Gap of a frustration-free condensate with 5 modes

N bosons with annihilators a, b, c, d, e have the Hamiltonian H/N, where H = B₁†B₁ + B₂†B₂ + B₃†B₃ + 2B₄†B₄ + B₅†B₅ + B₆†B₆ + B₇†B₇ and
B₁ = 2a² − ab
B₂ = 2ab − b²
B₃ = 2ad − c²
B₄ = 2ae − cd
B₅ = bd − c²
B₆ = be − cd
B₇ = ce − d²
Bound the least nonzero level Δ as N → ∞.

All bounds are rounded outwards (lower ones down, upper ones up). The percentage width comes from the printed bounds.

H is a sum of positive terms hᵢⱼ, one for each pair of particles. On monomials in the creation operators it acts by differentiation, and is an integer matrix. It conserves n(c) + 2n(d) + 3n(e). Two particles: H = [[8,−2,0], [−4,5,−4], [0,−2,2]] on a²,ab,b²; H = [[4,0,−4], [0,1,−2], [−2,−1,4]] on ad,bd,c²; H = [[8,0,−4], [0,1,−1], [−4,−1,3]] on ae,be,cd; H = [[1,−2], [−1,2]] on ce,d²; and H = 0 on any other pair. So a pair term has norm at most 10.243.

Upper bounds. A condensate φ on which every B vanishes has zero energy. Move one boson to an eigenvector of the weighted sum of ∇B∇Bᵀ/|φ|². That state is an eigenstate of H/N up to an error of order 1/√N, so each nonzero eigenvalue x is at least Δ. A search for condensates with low x gave these examples. By amplitudes a:b:c:d:e,
0:0:0:0:1 has [[8,0,0,0,0], [0,1,0,0,0], [0,0,1,0,0], [0,0,0,0,0], [0,0,0,0,0]], x²(x − 1)²(x − 8) = 0, so Δ ≤ 1.
1:2:0:0:0 has [[20,−10,0,0,0], [−10,5,0,0,0], [0,0,0,0,0], [0,0,0,8,0], [0,0,0,0,12]]/5, x²(5x − 8)(5x − 12)(x − 5) = 0, so Δ ≤ 8/5.
1:2:4:8:16 has [[2324,−10,−640,−224,128], [−10,325,−192,−48,32], [−640,−192,576,−192,16], [−224,−48,−192,312,−88], [128,32,16,−88,28]]/341, x²(3604711x³ − 37685615x² + 87576364x − 55352992) = 0, so Δ ≤ 1.091.
1:2:2:2:2 has [[68,−10,−32,−8,16], [−10,13,−12,0,4], [−32,−12,48,−12,−8], [−8,0,−12,36,−20], [16,4,−8,−20,16]]/17, x²(4913x³ − 52309x² + 167348x − 160928) = 0, so Δ ≤ 1.821.

Lower bounds. H² sums products of pair terms that coincide (≥ 0), share one particle (T) or are disjoint (R ≥ 0). If T + tR ≥ κH for n particles and some fixed t, averaging over the n-subsets of N particles gives T + tR(n − 3)/(N − 3) ≥ κH(N − 2)/(n − 2). For large N the left side is at most H², so Δ ≥ κ/(n − 2). For n = 3, κ is the least generalized eigenvalue away from the zero mode. On the worst classes of connected states on which H acts:
a²c,abc,b²c: H = [[8,−2,0], [−4,5,−4], [0,−2,2]], T = [[0,0,0], [0,0,0], [0,0,0]], κ² = 0, κ = 0
a²d,abd,ac²,b²d,bc²: H = [[16,−2,−4,0,0], [−4,10,−2,−4,−4], [−4,−1,4,0,0], [0,−2,0,4,−2], [0,−2,0,−2,4]], T = [[160,−26,−44,0,8], [−52,58,−2,−28,−16], [−44,−1,8,4,4], [0,−14,4,10,2], [8,−8,4,2,2]], 3κ⁴ − 40κ³ + 55κ² + 450κ − 300 = 0, κ = −2.861
a²e,abe,acd,b²e,bcd,c³: H = [[24,−2,−4,0,0,0], [−4,14,−1,−4,−4,0], [−8,−1,7,0,0,−12], [0,−2,0,4,−1,0], [0,−4,0,−2,4,−6], [0,0,−2,0,−1,12]], T = [[384,−50,−78,0,8,48], [−100,106,−1,−44,−24,36], [−156,−1,56,4,12,−132], [0,−22,2,10,4,6], [16,−24,12,8,11,−66], [16,6,−22,2,−11,96]], 120κ⁵ − 3789κ⁴ + 36092κ³ − 101723κ² − 33768κ + 5488 = 0, κ = −0.4047
ace,ad²,bce,bd²,c²d: H = [[9,−2,0,0,−8], [−1,10,0,0,−4], [0,0,2,−2,−2], [0,0,−1,4,−2], [−4,−4,−1,−2,10]], T = [[32,0,4,16,−56], [0,64,4,0,−40], [4,8,3,−2,−12], [8,0,−1,10,−16], [−28,−40,−6,−16,76]], (κ − 8)(33κ³ − 226κ² + 298κ − 64) = 0, κ = 0.2666
ade,bde,c²e,cd²: H = [[12,0,−4,−8], [0,2,−2,−2], [−2,−1,6,−2], [−4,−1,−2,8]], T = [[80,4,−24,−64], [4,3,−2,−8], [−12,−1,18,−4], [−32,−4,−4,44]], 13κ³ − 152κ² + 486κ − 400 = 0, κ = 1.278
ae²,be²,cde,d³: H = [[16,0,−4,0], [0,2,−1,0], [−8,−2,4,−6], [0,0,−1,6]], T = [[128,0,−36,24], [0,2,−2,6], [−72,−4,27,−42], [8,2,−7,24]], κ³ − 13κ² + 41κ − 22 = 0, κ = 0.6726
ce²,d²e: H = [[2,−2], [−2,2]], T = [[2,−2], [−2,2]], κ = 1
That proves nothing.
For n = 4, t = 1, κ is the least generalized eigenvalue away from the zero mode. On the worst classes of connected states on which H acts:
a³d,a²bd,a²c²,ab²d,abc²,b³d,b²c²: H = [[36,−4,−4,0,0,0,0], [−12,27,−2,−8,−4,0,0], [−6,−1,12,0,−2,0,0], [0,−8,0,18,−2,−12,−4], [0,−4,−4,−2,9,0,−4], [0,0,0,−4,0,9,−2], [0,0,0,−2,−2,−3,6]], T + R = [[1080,−200,−152,24,24,0,0], [−600,654,−4,−280,−92,72,48], [−228,−2,80,12,−12,0,0], [72,−280,24,324,−4,−240,−32], [72,−92,−24,−4,50,36,−24], [0,24,0,−80,12,90,−4], [0,24,0,−16,−12,−6,20]], κ = 1.752
the 9 states connected to a³e: κ = 0.5083
the 9 states connected to a²ce: κ = 1.740
the 8 states connected to a²de: κ = 1.845
the 9 states connected to a²e²: κ = 1.724
ae³,be³,cde²,d³e: H = [[24,0,−4,0], [0,3,−1,0], [−12,−3,5,−6], [0,0,−2,6]], T + R = [[384,0,−72,24], [0,6,−4,6], [−216,−12,56,−48], [24,6,−16,30]], κ³ − 23κ² + 116κ − 120 = 0, κ = 1.399
ce³,d²e²: H = [[3,−2], [−3,2]], T + R = [[6,−4], [−6,4]], κ = 2
So Δ ≥ 0.254.

Lower bounds on Δ as n grows. Knabe's version uses only the n-particle gap ε and the pair term's norm, and the other columns are κ/(n − 2):
n | largest matrix | gap ε of H ≥ | Knabe (ε − 10.243)/(n − 2) | t = 0 | t = 1 | t = 100 | seconds
3 | 6 | 2.641 | none | fails (≈ −2.9) | fails (≈ −2.9) | fails (≈ −2.9) | 0.03
4 | 9 | 3.524 | none | fails (≈ −0.21) | 0.254 | 0.291 | 0.09
5 | 15 | 4.346 | none | 0.467 | 0.645 | 0.719 | 0.1
7 | 29 | 6 | none | 0.748 | 0.748 | 0.748 | 0.2
10 | 66 | 8.53 | none | 0.777 | 0.777 | 0.777 | 0.5
15 | 178 | 12.85 | 0.200 | 0.808 | 0.808 | 0.808 | 2

So 0.808 ≤ Δ ≤ 1, a width of 19% of the upper bound. A worst state (uncertified) at n = 15, t = 100 has mean composition ≈0:5:1:3:91%, against 0:0:0:0:100% for the best condensate above.